CO₃²⁹⁺ as an irregular planar cluster: a lower bound from the local energy of a combination of Slater functions

An electron moves around these fixed nuclei, with positions (x, y, z) in bohr:
  1: charge 6 at (0.01, −0.09, 0)
  2: charge 8 at (0.16, −0.01, 0)
  3: charge 8 at (−0.02, 0.09, 0)
  4: charge 8 at (−0.15, −0.03, 0)
E is the ground-state energy. In atomic units, without the constant repulsion between the nuclei, H = −∇²/2 + V, where V is the sum over the nuclei of −(charge)/(distance from the nucleus). Write Δ for ∇².
A variational calculation with many Gaussians gives E ≈ −159.9 (computed). The task is to prove a lower bound without a basis set.

Terms that are alike share a coefficient, and are written as sums:
  Σ is over all the nuclei
  Σ_B is over nucleus 2
  Σ_C is over nucleus 3
  Σ_D is over nucleus 4
  Σ_K is over the pair (1, 2), 0.17 apart
  Σ_L is over the pair (1, 4), 0.17 apart
  Σ_M is over the pair (1, 3), 0.18 apart
  Σ_N is over the pair (2, 3), 0.21 apart
  Σ_O is over the pair (3, 4), 0.18 apart
  Σ_U is over the triple (1, 3, 4)
Inside a sum, a, b and d are the electron's distances from the first, second and third nucleus. So |∇a| = 1 and Δa = 2/a, and c = ∇a·∇b is the cosine of the angle between the directions to the two nuclei. Also r² = x² + y² + z².

For a positive function P, which may have cusps but no kink across a surface, the local energy of φ = P is
  W = Hφ/φ = V − ΔP/(2P).
For any state ψ, integration by parts gives ⟨ψ|H − W|ψ⟩ = ∫|∇ψ − ψ∇φ/φ|²/2 ≥ 0, so E ≥ inf W (Barta's inequality). If P is a linear combination of fixed functions, W ≥ a given bound is one linear constraint on the coefficients for each point, so the best bound comes from linear programs, and needs no integrals. Only a few constraints are active. Adding a multiple of f to P changes W at the rate ((V − W)f − Δf/2)/P. The sum of these rates, weighted by the active constraints' Lagrange multipliers, is the rate at which the best bound starts to change, so it gives the coefficient's sign. The exception is an f that outgrows P far away, as a negative coefficient would then make P negative. Limits are for ε → 0⁺. Where W diverges, the constraint is that its leading coefficient is not negative, and the rates are those of that coefficient. The rates use the printed coefficients. Multipliers and optimized values are only computed. The multipliers add up to 1, apart from those where W diverges, and negligible ones are left out. “Proved” means that P > 0 and W ≥ the bound were verified for all configurations by interval arithmetic on boxes, with 1/r as a coordinate far away, and with each pole bounded through its coefficient. Proved bounds are rounded down, and the gaps and their percentages come from the bounds and E as printed.

Far away, W tends to −k²/2 if P falls off as exp(−kr), so the bound can only approach E if k ≤ √(−2E) ≈ 17.9. Start with equal orbitals on all the nuclei, P = Σ(exp(−16a)). At a nucleus, W has a pole with coefficient 16/P minus the charge. For one nucleus of each kind:
  nucleus 1: P ≈ 1.185, coefficient 7.502
  nucleus 2: P ≈ 1.110, coefficient 6.414
  nucleus 3: P ≈ 1.150, coefficient 5.913
  nucleus 4: P ≈ 1.131, coefficient 6.147
No pole is negative, and E ≥ −230 is proved, which leaves a gap of 70 to the computed E. W is lowest at (−0.04, 0, 0), 0.092 from nucleus 3, which is constraint (1).

Each new term comes from a scan of simple ones, with exponents and constants sized from the variational calculation. Every candidate in turn is added, with all the coefficients roughly optimized, and is set aside if that fails or makes them very large. One of the rest is picked by how close its bound comes to the computed E, with a penalty for a long formula. The other candidates shown are sampled afterwards, favouring those that gain, but leaving out any that beat it or nearly tie. Pairs of the candidates shown are tried too, though some may be skipped. A pair is kept only if it looks clearly better than those tried that include the term picked and have no tiny coefficient. The search also tries dropping a term that it added earlier. These tries are reported only when they are adopted.

Round 1. About 180 candidates are tried for a term βf, including these:
  f = Σ_B(exp(−16a)), Δf = Σ_B((256 − 32/a) exp(−16a)).
  f = Σ_M(exp(−16a)/(0.1 + b)), Δf = Σ_M((−32/(a(0.1 + b)) + 256/(0.1 + b) − 2/(b(0.1 + b)²) + 32c/(0.1 + b)² + 2/(0.1 + b)³) exp(−16a)).
  f = Σ_N(ab exp(−8a − 8b)), Δf = Σ_N((2a/b + 2b/a − 16a(2 + c) − 16b(2 + c) + 2c + 128ab(1 + c)) exp(−8a − 8b)). It outgrows P far away, so β ≥ 0.
  f = Σ_U(exp(−5.4a − 5.4b − 5.4d)).
  f = Σ_L(exp(−3.2a − 12.8b)), Δf = Σ_L((−6.4/a − 25.6/b + 10.24(17 + 8c)) exp(−3.2a − 12.8b)).
  f = Σ_K(ab exp(−15a − 15b)), Δf = Σ_K((2a/b + 2b/a − 30a(2 + c) − 30b(2 + c) + 2c + 450ab(1 + c)) exp(−15a − 15b)).
  f = Σ_M(ab exp(−15a − 15b)), Δf = Σ_M((2a/b + 2b/a − 30a(2 + c) − 30b(2 + c) + 2c + 450ab(1 + c)) exp(−15a − 15b)).
With all the coefficients optimized again:
  f | rate at (1) | best β | bound
  Σ_B(exp(−16a)) | −4.8 | −0.50 | −228
  Σ_M(exp(−16a)/(0.1 + b)) | 150 | 0.25 | −220
  Σ_N(ab exp(−8a − 8b)) | 0.066 | 83 | −226
  Σ_U(exp(−5.4a − 5.4b − 5.4d)) | 40 | 4.1 | −214
  Σ_L(exp(−3.2a − 12.8b)) | 11 | 0.18 | −228
  Σ_K(ab exp(−15a − 15b)) | 0.015 | 450 | −227
  Σ_M(ab exp(−15a − 15b)) | 0.14 | 460 | −193
Keep Σ_M(ab exp(−15a − 15b)), so that P = Σ(exp(−16a)) + β Σ_M(ab exp(−15a − 15b)).
With β = 460, E ≥ −194 is proved, which leaves a gap of 34.
At the optimum, the active constraints are:
  (1) (−0.083, 0.008, 0), 0.077 from nucleus 4: multiplier 0.76
  (2) (−0.017, 0.056, 0), 0.034 from nucleus 3: multiplier 0.24

Round 2. About 180 candidates are tried for a term γf, including these:
  f = Σ_L((b² − a²) exp(−30b)), Δf = Σ_L((60a²/b − 180b − 900a² + 120ac + 900b²) exp(−30b)).
  f = Σ_D(a exp(−16a)), Δf = Σ_D((2/a − 64 + 256a) exp(−16a)). It outgrows P far away, so γ ≥ 0.
  f = Σ_O(exp(−12.8a − 3.2b)), Δf = Σ_O((−25.6/a − 6.4/b + 10.24(17 + 8c)) exp(−12.8a − 3.2b)).
  f = Σ_D(a³ exp(−16a)), Δf = Σ_D((12a − 128a² + 256a³) exp(−16a)). It outgrows P far away, so γ ≥ 0.
  f = Σ_O(exp(−16a)/(0.1 + b)), Δf = Σ_O((−32/(a(0.1 + b)) + 256/(0.1 + b) − 2/(b(0.1 + b)²) + 32c/(0.1 + b)² + 2/(0.1 + b)³) exp(−16a)).
  f = Σ_B(a² exp(−16a)), Δf = Σ_B((6 − 96a + 256a²) exp(−16a)). It outgrows P far away, so γ ≥ 0.
  f = Σ_O(b² exp(−16a)), Δf = Σ_O((6 − 32b²/a + 256b² − 64bc) exp(−16a)). It outgrows P far away, so γ ≥ 0.
With all the coefficients optimized again:
  f | rates at (1), (2) | weighted sum | best γ | bound
  Σ_L((b² − a²) exp(−30b)) | 1.0, 0.043 | 0.77 | 9.8 | −191.1
  Σ_D(a exp(−16a)) | 1.5, −1.9 | 0.68 | 1.4 | −192.4
  Σ_O(exp(−12.8a − 3.2b)) | 13, 62 | 25 | 0.54 | −189.0
  Σ_D(a³ exp(−16a)) | −0.062, −0.046 | −0.058 | no gain (meaning under about 1% of what is left to gain)
  Σ_O(exp(−16a)/(0.1 + b)) | 120, 480 | 210 | 0.027 | −189.3
  Σ_B(a² exp(−16a)) | −0.071, −0.24 | −0.11 | no gain
  Σ_O(b² exp(−16a)) | −1.3, −0.74 | −1.2 | no gain
Keep Σ_O(exp(−12.8a − 3.2b)), so that P = Σ(exp(−16a)) + β Σ_M(ab exp(−15a − 15b)) + γ Σ_O(exp(−12.8a − 3.2b)).
With γ = 0.5 and β = 600, E ≥ −190 is proved, which leaves a gap of 30.

Round 3. So far k = 16. Try other values in P = Σ(exp(−ka)) + β Σ_M(ab exp(−15a − 15b)) + γ Σ_O(exp(−0.8ka − 0.2kb)), optimizing the coefficients for each:
  k = 12: −198.6
  k = 14: −192.1
  k = 15: −190.2
  k = 16: −189.0
  k = 17: −197.5
So k stays at 16.

Round 4. About 180 candidates are tried for a term δf, including these:
  f = Σ_B(a exp(−16a)), Δf = Σ_B((2/a − 64 + 256a) exp(−16a)). It outgrows P far away, so δ ≥ 0.
  f = Σ_M(exp(−15a − 15b)), Δf = Σ_M((−30/a − 30/b + 450 + 450c) exp(−15a − 15b)).
  f = Σ_L((a − b) exp(−16a)), Δf = Σ_L((2/a − 2/b − 64 + 32b/a + 256a − 256b + 32c) exp(−16a)).
  f = Σ_M((a − b)² exp(−8a − 8b)), Δf = Σ_M((4(a − b)/a − 16(a − b)²/a − 4(a − b)/b − 16(a − b)²/b + 4(1 − c) + 128(1 + c)(a − b)²) exp(−8a − 8b)).
With all the coefficients optimized again:
  f | best δ | bound
  Σ_B(a exp(−16a)) | 1.4 | −187.1
  Σ_M(exp(−15a − 15b)) | no gain
  Σ_L((a − b) exp(−16a)) | 0.64 | −188.6
  Σ_M((a − b)² exp(−8a − 8b)) | −30 | −186.0
Keep Σ_M((a − b)² exp(−8a − 8b)), so that P = Σ(exp(−16a)) + β Σ_M(ab exp(−15a − 15b)) + γ Σ_O(exp(−12.8a − 3.2b)) + δ Σ_M((a − b)² exp(−8a − 8b)).
With δ = −30, γ = 0.4 and β = 390, E ≥ −187 is proved, which leaves a gap of 27.

Round 5. About 180 candidates are tried for a term ηf, including these:
  f = Σ_C(a² exp(−40a)), Δf = Σ_C((6 − 240a + 1600a²) exp(−40a)).
  f = x² exp(−16√(0.02 + r²))/(0.02 + r²), Δf = (2/(0.02 + r²) − 112x²/((0.02 + r²)√(0.02 + r²)) − 14x²/(0.02 + r²)² + 256r²x²/(0.02 + r²)² + 80r²x²/((0.02 + r²)²√(0.02 + r²)) + 8r²x²/(0.02 + r²)³) exp(−16√(0.02 + r²)).
  f = Σ_U(exp(−5.4a − 5.4b − 5.4d)).
  f = Σ_L((a + b)² exp(−8a − 8b)), Δf = Σ_L((4(a + b)/a − 16(a + b)²/a + 4(a + b)/b − 16(a + b)²/b + 4(1 + c) − 64(1 + c)(a + b) + 128(1 + c)(a + b)²) exp(−8a − 8b)). It outgrows P far away, so η ≥ 0.
  f = Σ_N((a − b) exp(−16a)), Δf = Σ_N((2/a − 2/b − 64 + 32b/a + 256a − 256b + 32c) exp(−16a)).
With all the coefficients optimized again:
  f | best η | bound
  Σ_C(a² exp(−40a)) | −76 | −184.5
  x² exp(−16√(0.02 + r²))/(0.02 + r²) | 1.1 | −182.5
  Σ_U(exp(−5.4a − 5.4b − 5.4d)) | −0.12 | −185.6
  Σ_L((a + b)² exp(−8a − 8b)) | no gain
  Σ_N((a − b) exp(−16a)) | 2.5 | −183.5
Keep x² exp(−16√(0.02 + r²))/(0.02 + r²), so that P = Σ(exp(−16a)) + β Σ_M(ab exp(−15a − 15b)) + γ Σ_O(exp(−12.8a − 3.2b)) + δ Σ_M((a − b)² exp(−8a − 8b)) + ηx² exp(−16√(0.02 + r²))/(0.02 + r²).
With η = 1, δ = −40, γ = 0.4 and β = 290, E ≥ −183 is proved, which leaves a gap of 23.

Round 6. About 180 candidates are tried for a term ζf, including these:
  f = z² exp(−16√(0.05 + r²))/(0.05 + r²), Δf = (2/(0.05 + r²) − 112z²/((0.05 + r²)√(0.05 + r²)) − 14z²/(0.05 + r²)² + 256r²z²/(0.05 + r²)² + 80r²z²/((0.05 + r²)²√(0.05 + r²)) + 8r²z²/(0.05 + r²)³) exp(−16√(0.05 + r²)).
  f = Σ_K(exp(−16a)/(0.3 + b)), Δf = Σ_K((−32/(a(0.3 + b)) + 256/(0.3 + b) − 2/(b(0.3 + b)²) + 32c/(0.3 + b)² + 2/(0.3 + b)³) exp(−16a)).
  f = Σ_M(exp(−8a − 8b)), Δf = Σ_M((−16/a − 16/b + 128 + 128c) exp(−8a − 8b)).
  f = y² exp(−16√(0.02 + r²))/(0.02 + r²), Δf = (2/(0.02 + r²) − 112y²/((0.02 + r²)√(0.02 + r²)) − 14y²/(0.02 + r²)² + 256r²y²/(0.02 + r²)² + 80r²y²/((0.02 + r²)²√(0.02 + r²)) + 8r²y²/(0.02 + r²)³) exp(−16√(0.02 + r²)).
  f = Σ_D(exp(−16a)/(0.3 + a)), Δf = Σ_D((−32/(a(0.3 + a)) + 256/(0.3 + a) − 2/(a(0.3 + a)²) + 32/(0.3 + a)² + 2/(0.3 + a)³) exp(−16a)).
With all the coefficients optimized again:
  f | best ζ | bound
  z² exp(−16√(0.05 + r²))/(0.05 + r²) | 1.5 | −181.0
  Σ_K(exp(−16a)/(0.3 + b)) | no gain
  Σ_M(exp(−8a − 8b)) | 3.0 | −178.7
  y² exp(−16√(0.02 + r²))/(0.02 + r²) | no gain
  Σ_D(exp(−16a)/(0.3 + a)) | −0.16 | −180.8
Keep Σ_M(exp(−8a − 8b)), so that P = Σ(exp(−16a)) + β Σ_M(ab exp(−15a − 15b)) + γ Σ_O(exp(−12.8a − 3.2b)) + δ Σ_M((a − b)² exp(−8a − 8b)) + ηx² exp(−16√(0.02 + r²))/(0.02 + r²) + ζ Σ_M(exp(−8a − 8b)).
With ζ = 3, η = 4, δ = −40, γ = −0.1 and β = 250, E ≥ −179.1 is proved, which leaves a gap of 19.

In all, P = Σ(exp(−16a)) + 250 Σ_M(ab exp(−15a − 15b)) − 0.1 Σ_O(exp(−12.8a − 3.2b)) − 40 Σ_M((a − b)² exp(−8a − 8b)) + 4x² exp(−16√(0.02 + r²))/(0.02 + r²) + 3 Σ_M(exp(−8a − 8b))
gives E ≥ −179.1. The gap is 12% of the binding energy, −E.